Sum-rule bounds on the frontier π polarizability of 2-phenylpyridine

2-Phenylpyridine, C₁₁H₉N, has the SMILES c1ccc(-c2ccccn2)cc1, whose order numbers its heavy atoms. It is held planar, with these (y, z) in Å: C1 (−0.12, 3.50), C2 (−1.31, 2.76), C3 (−1.27, 1.37), C4 (−0.04, 0.68), C5 (−0.04, −0.81), C6 (1.15, −1.57), C7 (1.07, −2.96), C8 (−0.18, −3.57), C9 (−1.31, −2.74), N10 (−1.25, −1.41), C11 (1.14, 1.44), C12 (1.10, 2.83). Hydrogens lie on the outer bisectors, with C–H = 1.09 Å. Ĥ is the Coulomb Hamiltonian of 8 of its 12 valence π electrons (74 electrons in all are frozen) in 8 orbitals: π₃² π₄² π₅² π₆² of Hartree–Fock (RHF) in 6-31G, and the lowest 4 of the 6 virtual π combinations closest to the STO-3G space. Its rounded integrals define a finite-basis problem, not the continuum one. Energies are in Eh, with totals counted from E(RHF) = −476.065 Eh. The Fock levels are π₃ −0.391 (27% on C7), π₄ −0.374 (25% on C6), π₅ −0.333 (27% on C2), π₆ −0.299 (18% each on C1 and C4), π₇ 0.162 (20% on C5), π₈ 0.206 (31% on C9), π₉ 0.241 and π₁₀ 0.276 (21% on C1). Percentages are uncertified weights of orbitals on atoms and, below, of vectors in excitations i → a of the RHF determinant (only the largest are listed).

ψ is the lowest of 1764 ¹A′ states (in Cs). An excited state n, at ω above it, has strength s = |⟨n|Z|ψ⟩|², where Z sums the electrons' coordinates. Bound α_zz = 2Σs/ω, and likewise α_yy, in atomic units, from the sums m_k = Σsωᵏ, which are expectation values in ψ, and a sharp floor under ω. Bounds are rounded outwards. Widths are taken from the printed bounds; other table entries, intermediate steps and diagnostics use unrounded values.

Z takes ψ into 1763 excited ¹A′ states, as 50% π₆ → π₇, 18% π₅ → π₉ and 11% π₄ → π₈. The lowest (49% π₆ → π₇) has ω ≥ Δ = 0.313. Both ψ and Δ come from an untimed diagonalization, and are then verified. The sums are m₀ = 11.5218, m₁ = 4.47037, m₂ = 1.79033 and m₃ = 0.748851. Putting every ω at Δ gives Unsöld's α_zz ≤ 2m₀/Δ = 23.044/0.313 ≈ 73.7. The mean is a₁ = m₁/m₀ = 0.38799, so by convexity α_zz ≥ 23.044/0.38799 ≈ 59.3. With the variance b₁² = m₂/m₀ − a₁² ≈ 0.00485, the worst case is a 2×2 matrix with elements a₁, b₁ and a* that has one level at Δ. That needs a* = 0.313 + 0.00485/(0.38799 − 0.313) ≈ 0.3777, so α_zz ≤ 23.044/(0.38799 − 0.00485/0.3777) ≈ 61.5. From m₃ the true element is a₂ ≈ 0.5825, and 23.044/(0.38799 − 0.00485/0.5825) ≈ 60.69 is a lower bound again. In general the sums through m_2k fix k Lanczos steps, and α_zz = 2m₀/(a₁ − b₁²/(a₂ − b₂²/…)). As the derivatives of 1/ω alternate in sign, this is too low when cut off after a_k (Gauss), and too high when closed by the a* that puts a pole at Δ (Radau):
k | a_k | b_k | a* | α_zz ≥ | ≤ | width/middle
1 | 0.3880 | 0.06963 | 0.3777 | 59.3 | 61.5 | 3.6%
2 | 0.5825 | 0.2989 | 0.7491 | 60.69 | 61.04 | 0.58%
3 | 0.9630 | 0.3053 | 0.7487 | 60.947 | 60.994 | 0.077%
4 | 1.129 | 0.4456 | 0.8344 | 60.9765 | 60.9854 | 0.015%

The 4 steps take 12 ms. At k = 2, Gauss puts the rounded strengths 10.44 at 0.366 and 1.08 at 0.605, and Radau 4.26 at 0.313, 7.20 at 0.427 and 0.06 at 0.979. The uncertified spectrum's main lines are 2.43 at 0.313 (49% π₆ → π₇), 2.15 at 0.334 (36% π₆ → π₇) and 3.66 at 0.419 (22% π₄ → π₈). Radau's pole at Δ gives 45% of its bound, and the real level 25% of α_zz. The upper side has 16% of the unrounded slack. The oscillator strengths sum to 2m₁ = 8.94, against 8 active electrons, and Kirkwood's continuum formula 4m₀²/8 = 66.38 is no lower bound here: it exceeds the upper one.

Y takes ψ into 1763 excited ¹A′ states, as 17% π₆ → π₉, 14% π₅ → π₁₀ and 9.1% π₅ → π₇. The lowest (49% π₆ → π₇) has ω ≥ Δ = 0.313. Here m₀ = 8.743, so α_yy ≤ 17.49/0.313 ≈ 55.9, and then:
k | a_k | b_k | a* | α_yy ≥ | ≤ | width/middle
1 | 0.4565 | 0.05343 | 0.3329 | 38.30 | 39.04 | 1.9%
2 | 0.6685 | 0.2655 | 0.5231 | 38.662 | 38.756 | 0.24%
3 | 0.9190 | 0.3240 | 0.5782 | 38.710 | 38.724 | 0.036%

By each table's last row, the difference α_zz − α_yy lies in [22.2525, 22.2754], and its sign is settled at k = 1. At a frequency ν < 0.313, 2/ω becomes 1/(ω − ν) + 1/(ω + ν). At k = 4, the ν² coefficient of α_zz lies in [456.7, 458.1], and α_zz(ν) in:
ν | k = 1 | k = 2 | k = 4
0.094 | [63.0, 66.1] | [64.82, 65.46] | [65.322, 65.349]
0.19 | [78.1, 87.2] | [82.2, 85.3] | [84.42, 84.71]
0.28 | [123, 215] | [142, 196] | [171, 187]